Two electrons in CH₂⁶⁺, with neighbouring nuclei 0.4 bohr apart

Nuclei of charges 6, 1 and 1 are fixed with the last two 0.4 bohr from the first, at 120°. In atomic units and in the continuum, an electron has h = −∇²/2 − Σ Zₖ/rₖ. Bound the lowest level E of H = h₁ + h₂ + 1/r₁₂.

Final and intermediate bounds are rounded outwards (lower ones down, upper ones up). Gaps come from the printed bounds.

1. The united atom. Sharing the kinetic energy and the repulsion as 3/4, 1/8, 1/8 makes H an average of ions of charge 8. Their bare ground state has ⟨r₁₂⟩ = 35/128, so Bazley's projection gives E ≥ −64 + min(128/35, 24) = −2112/35 ≥ −60.35.

2. The two lowest levels e₁ and e₂ of h. With K = (κ² − ∇²)/2, each 1/rₖ is K/κ on e^(−κrₖ) and at most K/(2κ) on its K-orthogonal complement (Coulomb Sturmians). In K's inner product their normalized overlap is S = (1 + κd)e^(−κd) at distance d. So h's nth level is at least −κ²/2 if Σ Zₖ + λₙ ≤ 2κ, where λₙ is the nth largest eigenvalue of SₖₗZₗ.
At κ = 7.07, S is at most 0.2264 (d = 0.4) and 0.0440 (d = 0.4√3), and λ₁ is at most the largest row sum with the weights 1, 0.27, 0.27:
nucleus 1: 6 + 0.54·0.2264 ≤ 6.123
nuclei 2 and 3: 1 + (6·0.2264 + 0.27·0.0440)/0.27 ≤ 6.076
As 8 + 6.123 ≤ 2·7.07, e₁ ≥ −7.07²/2 ≥ −25.00.
At κ = 4.59, S, rounded up by less than 0.001, is 0.453 and 0.174, and by interlacing λ₂ is at most the largest absolute row sum after removing nucleus 1:
nuclei 2 and 3: 1 + 0.174 = 1.174
As 8 + 1.174 ≤ 2·4.59, e₂ ≥ −10.54. Without repulsion, E ≥ −2·25.00 = −50.

3. Projecting on the unknown orbital. With Δ = e₂ − e₁, the dipole sum rule limits each coordinate's variance in h's ground state to 1/(2Δ), so ⟨r₁₂⟩ ≤ √(3/Δ) for two electrons in it. Bazley's bound 2e₁ + min(√(Δ/3), Δ) rises with both levels, so their lower bounds may stand in.
E ≥ −2·25.00 + min(√(14.46/3), 14.46) ≥ −47.81.

4. A trial state. Put both electrons in e^(−s) at nucleus 1, with s = 5.8r. Its kinetic energy is (1/2)·5.8², its self-repulsion is (5/8)·5.8, and its potential is 5.8·v(s), with v = 1/s − (1/s + 1)e^(−2s).
Charge 6 at the centre: v = 1.
Charge 2 at distance 0.4: s = 2.32 and v ≥ 0.41721.
So E ≤ 5.8² − 11.6·(6 + 2·0.41721) + (5/8)·5.8 ≤ −42.01.

Result: −47.81 ≤ E ≤ −42.01. Relative to the trial state's total binding, 42.01, the gaps are 43.7% (united atom), 19.0% (no repulsion) and 13.8% (sum rule). A Gaussian basis gives e₁ ≈ −22.92 and e₂ ≈ −8.16 (uncertified), with which step 3 would give −43.62. Every triplet lies above −25.00 − 10.54 = −35.54, so at least 6.47 above E.

Second case. Nuclei of charges 6, 1 and 1 are fixed with the last two 0.8 bohr from the first, at 120°.

1. The united atom. As in the last case.

2. The two lowest levels e₁ and e₂ of h.
At κ = 7.02, S is at most 0.0241 (d = 0.8) and 0.0007 (d = 0.8√3), and λ₁ is at most the largest row sum with the weights 1, 0.029, 0.029:
nucleus 1: 6 + 0.058·0.0241 ≤ 6.002
nuclei 2 and 3: 1 + (6·0.0241 + 0.029·0.0007)/0.029 ≤ 5.987
As 8 + 6.002 ≤ 2·7.02, e₁ ≥ −7.02²/2 ≥ −24.65.
At κ = 4.51, S, rounded up by less than 0.001, is 0.125 and 0.015, and by interlacing λ₂ is at most the largest absolute row sum after removing nucleus 1:
nuclei 2 and 3: 1 + 0.015 = 1.015
As 8 + 1.015 ≤ 2·4.51, e₂ ≥ −10.18. Without repulsion, E ≥ −2·24.65 = −49.3.

3. Projecting on the unknown orbital.
E ≥ −2·24.65 + min(√(14.47/3), 14.47) ≥ −47.11.

4. A trial state. Put both electrons in e^(−s) at nucleus 1, with s = 5.7r. Its kinetic energy is (1/2)·5.7², its self-repulsion is (5/8)·5.7, and its potential is 5.7·v(s), with v = 1/s − (1/s + 1)e^(−2s).
Charge 6 at the centre: v = 1.
Charge 2 at distance 0.8: s = 4.56 and v ≥ 0.21916.
So E ≤ 5.7² − 11.4·(6 + 2·0.21916) + (5/8)·5.7 ≤ −37.34.

Result: −47.11 ≤ E ≤ −37.34. Relative to the trial state's total binding, 37.34, the gaps are 61.6% (united atom), 32.0% (no repulsion) and 26.2% (sum rule). A Gaussian basis gives e₁ ≈ −20.50 and e₂ ≈ −7.22 (uncertified), with which step 3 would give −38.90. Every triplet lies above −24.65 − 10.18 = −34.83, so at least 2.51 above E.

Third case. Nuclei of charges 6, 1 and 1 are fixed with the last two 2 bohr from the first, at 120°.

1. The united atom. As in the last case.

2. The two lowest levels e₁ and e₂ of h.
At κ = 7.01, S is at most 0.0001 (d = 2) and 0.0001 (d = 2√3), and λ₁ is at most the largest row sum with the weights 1, 0.01, 0.01:
nucleus 1: 6 + 0.02·0.0001 ≤ 6.001
nuclei 2 and 3: 1 + (6·0.0001 + 0.01·0.0001)/0.01 ≤ 1.061
As 8 + 6.001 ≤ 2·7.01, e₁ ≥ −7.01²/2 ≥ −24.58.
At κ = 4.51, S, rounded up by less than 0.001, is 0.002 and 0.001, and by interlacing λ₂ is at most the largest absolute row sum after removing nucleus 1:
nuclei 2 and 3: 1 + 0.001 = 1.001
As 8 + 1.001 ≤ 2·4.51, e₂ ≥ −10.18. Without repulsion, E ≥ −2·24.58 = −49.16.

3. Projecting on the unknown orbital.
E ≥ −2·24.58 + min(√(14.4/3), 14.4) ≥ −46.97.

4. A trial state. Put both electrons in e^(−s) at nucleus 1, with s = 5.7r. Its kinetic energy is (1/2)·5.7², its self-repulsion is (5/8)·5.7, and its potential is 5.7·v(s), with v = 1/s − (1/s + 1)e^(−2s).
Charge 6 at the centre: v = 1.
Charge 2 at distance 2: s = 11.4 and v ≥ 0.087719.
So E ≤ 5.7² − 11.4·(6 + 2·0.087719) + (5/8)·5.7 ≤ −34.34.

Result: −46.97 ≤ E ≤ −34.34. Relative to the trial state's total binding, 34.34, the gaps are 75.7% (united atom), 43.2% (no repulsion) and 36.8% (sum rule). A Gaussian basis gives e₁ ≈ −19.00 and e₂ ≈ −5.63 (uncertified), with which step 3 would give −35.89.